Energy bounds for the spin-½ Heisenberg chain with silver-mean bonds

An infinite chain has spins Sₙ of length ½ (ħ = 1). A bond of type A adds Sₙ·Sₙ₊₁ to H, and one of type B adds 0.75 Sₙ·Sₙ₊₁. The letters are those of the infinite word that A → AAB, B → A generates. Bound the ground-state energy per site, e.

Bounds are rounded outwards (lower ones down, upper ones up). Gaps come from the printed bounds.

The word begins AABAABAAABAABAAABAABAABA. The letter counts transform by [[2, 1], [1, 0]], with leading eigenvalue 1 + √2, so A and B have frequencies √2/2 and (2 − √2)/2. Counting longer words in the substituted ones gives theirs likewise. Share each term equally among the windows of three spins that hold it. H is the sum of the windows' operators, so e is at least the mean of their lowest levels.

bonds | frequency | operator | lowest level
AA | −1 + √2 | 0.5 S₁·S₂ + 0.5 S₂·S₃ | −0.5
AB | (2 − √2)/2 | 0.5 S₁·S₂ + 0.375 S₂·S₃ | −(7 + 2√13)/32 ≈ −0.4441
BA | (2 − √2)/2 | 0.375 S₁·S₂ + 0.5 S₂·S₃ | −(7 + 2√13)/32 ≈ −0.4441

So e ≥ −0.4673.

On five spins equal shares give −0.4499. Shares may depend on the word, if they still add up along the chain. These optimized and rounded ones do better:

bonds | frequency | operator | lowest level
AAAB | (−4 + 3√2)/2 | 0.25 S₁·S₂ + 0.45 S₂·S₃ + 0.6 S₃·S₄ + 0.3 S₄·S₅ | −0.7514
AABA | (2 − √2)/2 | 0.05 S₁·S₂ + 0.1 S₂·S₃ + 0.05 S₃·S₄ + 0.05 S₄·S₅ | −0.1230
ABAA | (2 − √2)/2 | 0.05 S₁·S₂ + 0.1 S₂·S₃ + 0.1 S₃·S₄ + 0.05 S₄·S₅ | −(2 + √13)/40 ≈ −0.1401
BAAA | (−4 + 3√2)/2 | 0.3 S₁·S₂ + 0.6 S₂·S₃ + 0.45 S₃·S₄ + 0.25 S₄·S₅ | −0.7514
BAAB | 3 − 2√2 | 0.3 S₁·S₂ + 0.8 S₂·S₃ + 0.8 S₃·S₄ + 0.3 S₄·S₅ | −1.0309

So e ≥ −0.4363.

From above, cut the chain into blocks in symmetrized ground states, so that cut bonds average to zero. For example, open blocks have ground energies −0.750 for A, −0.563 for B, −1.616 for AAA, −1.448 for AAB and −1.563 for ABA. Optimized cuts give e ≤ −0.348 for blocks of up to 2 spins, −0.378 for 4, −0.389 for 6, −0.394 for 8, −0.401 for 10, −0.403 for 12 and −0.405 for 14. With up to six, the main blocks are AABAA (30% of the spins), BAAAB (18%) and AAABA (18%). After 8 substitutions A and B become blocks of 1393 and 577 spins that tile the chain with the frequencies of A and B. On them, matrix-product states of bond dimension 16 have energies of at most −575.70 and −238.47, so the mean energy over the mean length gives e ≤ −0.413.

In the optimized lower bounds below, each window may pass to the next any operator on their common spins, which can beat the shares printed above. A gap is the distance to −0.413, as a fraction of |e| ≈ 0.413.

spins | words | equal shares | gap | optimized | gap | time
3 | 3 | −0.4673 | 13% | −0.4673 | 13% | 0.07 s
4 | 4 | −0.501 | 21% | −0.465 | 13% | 0.1 s
5 | 5 | −0.4499 | 8.9% | −0.435 | 5.3% | 0.2 s
6 | 6 | −0.464 | 12% | −0.435 | 5.3% | 0.4 s
7 | 7 | −0.442 | 7.0% | −0.426 | 3.1% | 0.7 s
8 | 8 | −0.449 | 8.7% | −0.425 | 2.9% | 2 s

Hence −0.425 ≤ e ≤ −0.413. The lower bound comes from the optimized windows of eight spins in this table, by a separate certificate that is not printed.